Free energy of a spin-1 Heisenberg cluster on a wheel of 5 spokes

Quantum spins a, b, c, d, e, f of size 1 have H = ΣJ S·S′ = a·b + a·c + a·d + a·e + a·f − (b·c + b·f + c·d + d·e + e·f). With ħ and Boltzmann's constant 1, bound F = −T ln Z at T = 1.

Bounds are rounded outwards (lower ones down, upper ones up), and the gaps between them come from the printed numbers.

There are 3⁶ = 729 states. With X = S(S + 1) = 2, the means mₙ of Hⁿ over them are m₁ = 0, m₂ = ΣJ²XX′/3 = (5×2² + 5×2²)/3 = 40/3 and, with five triangles, abc, abf, acd, ade and aef, m₃ = (2/3)ΣΠ(JX) − ΣJ³XX′/6 = (2/3)(−5×8) − 0/6 = −80/3. Exact integer traces give the next ones as 4880/9, −78880/27, 340640/9, −25190480/81.

Adding angular momenta, a·(b + c + d + e + f) ≥ −6, −c·(b + d) ≥ −2, −f·(b + e) ≥ −2 and −d·e ≥ −1, so H ≥ −11. Likewise a·(b + c + d + e + f) ≤ 5, −c·(b + d) ≤ 3, −f·(b + e) ≤ 3 and −d·e ≤ 2, so H ≤ 13.

Z/729 is the mean over the spectrum of φ(x) = exp(−x), whose derivatives alternate in sign. A Gauss, Radau or Lobatto rule replaces the spectrum by a few weighted nodes with the same first K moments. It fixes none, one or both of those two ends as nodes, and the others are the roots of an orthogonal polynomial. By Hermite's remainder it overestimates Z if it has a node at −11, and otherwise underestimates it.
K = 2: Radau gives (40/403) φ(−11) + (363/403) φ(40/33) ≈ 5943 + 0.3, so F ≥ −15.282.
   Radau gives (507/547) φ(−40/39) + (40/547) φ(13) ≈ 2.585 + 2×10⁻⁷, so F ≤ −7.541.
K = 3: Lobatto gives 0.06821 φ(−11) + 0.9026 φ(160/389) + 0.02916 φ(13) ≈ 4084 + 1 + 7×10⁻⁸, so F ≥ −14.907.
   Gauss, from the roots of 3x² + 6x − 40, gives 0.3679 φ((−3 − √129)/3) + 0.6321 φ((−3 + √129)/3) ≈ 44.08 + 0.04, so F ≤ −10.378.
K = 4: Radau, from the roots of 771x² − 768x − 7480, gives 0.02971 φ(−11) + 0.5100 φ(−2.656) + 0.4603 φ(3.652) ≈ 1779 + 7 + 0.01, so F ≥ −14.080.
   Radau, from the roots of 327x² + 1200x − 3800, gives 0.274845 φ(−5.70623) + 0.7168 φ(2.037) + 0.008350 φ(13) ≈ 82.66 + 0.09 + 2×10⁻⁸, so F ≤ −11.007.
K = 5: Lobatto, from the roots of 67701x² + 18206x − 692040, gives 0.02455 φ(−11) + 0.4295 φ(−3.334) + 0.5431 φ(3.066) + 0.002861 φ(13) ≈ 1470 + 12 + 0.03 + 6×10⁻⁹, so F ≥ −13.893.
   Gauss, from the roots of 63x³ + 300x² − 1962x − 2320, gives 0.10079 φ(−8.0592) + 0.5737 φ(−1.051) + 0.3255 φ(4.348) ≈ 318.8 + 1.6 + 0.004, so F ≤ −12.361.
K = 6: Radau, from the roots of x³ − 0.163614x² − 26.2365x + 10.9604, gives 0.01702 φ(−11) + 0.2128 φ(−5.241) + 0.5557 φ(0.4195) + 0.2145 φ(4.985) ≈ 1019 + 40 + 0.4 + 0.001, so F ≥ −13.558.
   Radau, from the roots of x³ + 6.594x² − 24.42x − 58.12, gives 0.075463 φ(−8.6416) + 0.5168 φ(−1.764) + 0.40664 φ(3.812) + 0.0010688 φ(13) ≈ 427.3 + 3.0 + 0.009 + 2×10⁻⁹, so F ≤ −12.656.

Twenty traces took 0.3 s. Gaps are relative to −T ln 729 − F, which is 6.79 at the last row's midpoint, and some odd K are skipped.
K | F ≥ | F ≤ | gap
6 | −13.558 | −12.656 | 13%
7 | −13.499 | −13.160 | 5.0%
8 | −13.410 | −13.240 | 2.5%
9 | −13.397 | −13.345 | 0.77%
10 | −13.382 | −13.358 | 0.35%
12 | −13.3781 | −13.3760 | 0.031%
14 | −13.37783 | −13.37771 | 0.0018%
16 | −13.3778197 | −13.3778158 | 5.7×10⁻⁵%
For the lower bound at K = 6, the bond-by-bond floor −15 gives −15.285.

The susceptibility has χT = tr M²e^(−H/T)/Z, with M = ΣSᶻ. The same rules bound that trace, on the spectrum weighted by M², and it is divided by the opposite bound on Z. The mean of M² over all states is ΣX/3 = 4, that of M²H is (2/9)ΣJXX′ = 0, and higher powers of H give 1480/27, −4480/27, 208280/81, −479920/27. With K = 12:
T | F ≥ | F ≤ | χT ≥ | χT ≤
4 | −28.288 | −28.287 | 4.214 | 4.215
2 | −17.189 | −17.188 | 5.054 | 5.055
1 | −13.379 | −13.376 | 6.22 | 6.25
1/2 | −12.11 | −12.08 | 6.43 | 6.96
1/4 | −11.56 | −11.49 | 5.81 | 8.38